Ground-state bootstrap of a chain of double wells

On the whole of ℝ³, with ħ = 1, H = ½(p_x² + p_y² + p_z²) + V and
  V = −(x² + y² + z²) + (x⁴ + y⁴ + z⁴) + 0.1[(x − y)⁴ + (y − z)⁴].
Bound the ground energy E₀ on both sides.

Bounds, including derived ones, are rounded outwards (lower ones down, upper ones up). Widths, growth factors and percentages come from the printed numbers, and keep two significant digits.

Expanded, V = 1.1x⁴ − 0.4x³y + 0.6x²y² − 0.4xy³ + 1.2y⁴ − 0.4y³z + 0.6y²z² − 0.4yz³ + 1.1z⁴ − x² − y² − z². The ground state is invariant under (x, y, z) → (−x, −y, −z) and (x, z) → (z, x). The partial derivatives of V are
  V_x = 4.4x³ − 1.2x²y + 1.2xy² − 0.4y³ − 2x
  V_y = −0.4x³ + 1.2x²y − 1.2xy² + 4.8y³ − 1.2y²z + 1.2yz² − 0.4z³ − 2y
  V_z = −0.4y³ + 1.2y²z − 1.2yz² + 4.4z³ − 2z
Stationarity, ⟨[H, O]⟩ = 0, gives
  O = xp_x: ⟨p_x²⟩ = 4.4⟨x⁴⟩ − 1.2⟨x³y⟩ + 1.2⟨x²y²⟩ − 0.4⟨xy³⟩ − 2⟨x²⟩
  O = yp_y: ⟨p_y²⟩ = −0.4⟨x³y⟩ + 1.2⟨x²y²⟩ − 1.2⟨xy³⟩ + 4.8⟨y⁴⟩ − 1.2⟨y³z⟩ + 1.2⟨y²z²⟩ − 0.4⟨yz³⟩ − 2⟨y²⟩
  O = xp_y − yp_x: −0.4⟨x⁴⟩ − 3.2⟨x³y⟩ + 3.6⟨xy³⟩ − 1.2⟨xy²z⟩ + 1.2⟨xyz²⟩ − 0.4⟨xz³⟩ + 0.4⟨y⁴⟩ = 0
  O = yp_z − zp_y: 0.4⟨x³z⟩ − 1.2⟨x²yz⟩ + 1.2⟨xy²z⟩ − 0.4⟨y⁴⟩ − 3.6⟨y³z⟩ + 3.2⟨yz³⟩ + 0.4⟨z⁴⟩ = 0
So E₀ = ⟨ε⟩, with ε = 3.3x⁴ − 1.2x³y + 1.8x²y² − 1.2xy³ + 3.6y⁴ − 1.2y³z + 1.8y²z² − 1.2yz³ + 3.3z⁴ − 2x² − 2y² − 2z².

Every state has ⟨O†O⟩ ≥ 0, and the ground state also has ⟨O†[H, O]⟩ ≥ 0, as O cannot lower its energy. For O = ∂_x + W, with a polynomial W, these are ⟨P⟩ ≥ 0 and ⟨N⟩ ≥ 0, where
  P = xV_x + W² − W_x, N = ½V_xx − 2WV_x + 0.5|∇W|², and likewise in the other variables.

From below:
  O = ∂_x + 0.9x − 0.2y: P₁ = 4.4x⁴ − 1.2x³y + 1.2x²y² − 0.4xy³ − 1.19x² − 0.36xy + 0.04y² − 0.9
  O = ∂_y − 0.2x + 1.1y − 0.2z: P₂ = −0.4x³y + 1.2x²y² − 1.2xy³ + 4.8y⁴ − 1.2y³z + 1.2y²z² − 0.4yz³ + 0.04x² − 0.44xy + 0.08xz − 0.79y² − 0.44yz + 0.04z² − 1.1
  O = ∂_z − 0.2y + 0.9z: P₃ = −0.4y³z + 1.2y²z² − 1.2yz³ + 4.4z⁴ + 0.04y² − 0.36yz − 1.19z² − 0.9
  ε − 0.5P₁ − 0.5P₂ − 0.5P₃ = 1.1x⁴ − 0.4x³y + 0.6x²y² − 0.4xy³ + 1.2y⁴ − 0.4y³z + 0.6y²z² − 0.4yz³ + 1.1z⁴ − 1.425x² + 0.4xy − 0.04xz − 1.645y² + 0.4yz − 1.425z² + 1.45
This equals 0.25 + vᵀGv, where the positive pivots of G's Gaussian elimination show that it is a sum of squares:
  v = (z², yz, y², xz, xy, x², 1), G = [1.1, −0.2, 0.25, 0, 0, −0.02, −0.7125; −0.2, 0.1, −0.2, 0, −0.011, 0, 0.2; 0.25, −0.2, 1.2, 0.011, −0.2, 0.25, −0.8225; 0, 0, 0.011, 0.04, 0, 0, −0.02; 0, −0.011, −0.2, 0, 0.1, −0.2, 0.2; −0.02, 0, 0.25, 0, −0.2, 1.1, −0.7125; −0.7125, 0.2, −0.8225, −0.02, 0.2, −0.7125, 1.2], pivots ≈ 1.1, 0.064, 0.77, 0.040, 0.031, 0.49, 0.030
Hence E₀ ≥ 0.25.

From above:
  O = ∂_x + 2.9x − 0.1y: N₄ = −25.52x⁴ + 7.84x³y − 7.2x²y² + 2.56xy³ − 0.08y⁴ + 18.2x² − 1.6xy + 0.6y² + 3.21
  O = ∂_y − 0.1x + 2.8y − 0.1z: N₅ = −0.08x⁴ + 2.48x³y − 0.08x³z − 6.96x²y² + 0.24x²yz + 7.68xy³ − 0.48xy²z + 0.24xyz² − 0.08xz³ − 26.88y⁴ + 7.68y³z − 6.96y²z² + 2.48yz³ − 0.08z⁴ + 0.6x² − 1.6xy + 18.4y² − 1.6yz + 0.6z² + 2.93
  O = ∂_z − 0.1y + 2.9z: N₆ = −0.08y⁴ + 2.56y³z − 7.2y²z² + 7.84yz³ − 25.52z⁴ + 0.6y² − 1.6yz + 18.2z² + 3.21
  −ε − 0.15N₄ − 0.16N₅ − 0.15N₆ = 0.5408x⁴ − 0.3728x³y + 0.0128x³z + 0.3936x²y² − 0.0384x²yz − 0.4128xy³ + 0.0768xy²z − 0.0384xyz² + 0.0128xz³ + 0.7248y⁴ − 0.4128y³z + 0.3936y²z² − 0.3728yz³ + 0.5408z⁴ − 0.826x² + 0.496xy − 1.124y² + 0.496yz − 0.826z² − 1.4318
This equals −2.3 + vᵀGv:
  v = (z², yz, y², xz, xy, x², 1), G = [0.5408, −0.1864, 0.14, 0.0064, −0.025, −0.01, −0.413; −0.1864, 0.1136, −0.2064, 0.0058, 0.055, −0.025, 0.248; 0.14, −0.2064, 0.7248, −0.0166, −0.2064, 0.14, −0.562; 0.0064, 0.0058, −0.0166, 0.02, 0.0058, 0.0064, 0; −0.025, 0.055, −0.2064, 0.0058, 0.1136, −0.1864, 0.248; −0.01, −0.025, 0.14, 0.0064, −0.1864, 0.5408, −0.413; −0.413, 0.248, −0.562, 0, 0.248, −0.413, 0.8682], pivots ≈ 0.54, 0.049, 0.18, 0.018, 0.054, 0.11, 0.041
Hence E₀ ≤ 2.3.

Give weight 1 to x, y and z and weight 2 to each momentum. Both conditions, for all O up to a total weight, and stationarity, for products of two such O, form a semidefinite program in the moments. Its least and greatest ⟨H⟩ bound E₀, and its duals are checked exactly. The width between the bounds is relative to the zero-point energy, E₀ − min V ≈ 2.01.

constraints | free moments | lower | upper | width | seconds
⟨V⟩ with position moments only | 13 | −0.7501 | none | — | 0.03
weight 2, without ⟨O†[H, O]⟩ ≥ 0 | 12 | 0.31 | none | — | 0.03
weight 2 (13 operators) | 12 | 0.31 | 2.21 | 0.95 | 0.05
weight 3 (32 operators) | 32 | 1.238 | 1.45 | 0.11 | 0.1
weight 4 (71 operators) | 65 | 1.25549 | 1.2612 | 0.0028 | 1
weight 5 (140 operators) | 129 | 1.25561695 | 1.255637 | 1.0×10⁻⁵ | 9
weight 6 (259 operators) | 225 | 1.25561778 | 1.25561797 | 9.5×10⁻⁸ | 86

Trial states give E₀ ≤ 1.290 (Hartree product) and E₀ ≤ 1.25561783 (24 oscillator states a variable). The bootstrap's upper bound passes the first at weight 4.

With constraints left out at weight 4, each bound's distance from the opposite end of the best interval, [1.25561778, 1.25561783], grows by the factor in brackets:

restriction | lower | upper
no product of two momenta | 1.2545 (×8.7) | 1.2619 (×1.1)
no O above weight 2 mixes variables | 1.234 (×170) | 1.324 (×12)
⟨O†[H, O]⟩ ≥ 0 only to weight 3, stationarity kept | 1.238 (×140) | 1.45 (×35)
⟨O†O⟩ only to weight 3 | 1.240 (×120) | 1.348 (×17)
no O of weight 4 acts on x or z | 1.242 (×110) | 1.41 (×28)

The same constraints bound other means. The further columns are uncertified.

mean of | certified at weight 4 | a loose optimum at weight 2, without ⟨O†[H, O]⟩ ≥ 0 | Hartree product state
x² | [0.3499, 0.3536] | 0.5617 | 0.34
y² | [0.3256, 0.3285] | 0.48 | 0.31
xy | [0.0450, 0.0476] | 0.11 | 0 within 10⁻⁴
xz | [0.0083, 0.0119] | 0.042 | 0 within 10⁻⁴
x⁴ | [0.3174, 0.3195] | 0.3211 | 0.30
p_x² | [0.7662, 0.7689] | 0.47 | 0.77

The loose optimum has ⟨x⁴⟩/⟨x²⟩² = 1.02, while the true ratio is in [2.538, 2.610]. The covariance of x and y is in [0.0450, 0.0476], so they are correlated. A Gaussian with variances 0.32, 0.29 and 0.32 gives E₀ ≤ 1.373, above the best upper bound by 5.8% of the zero-point energy.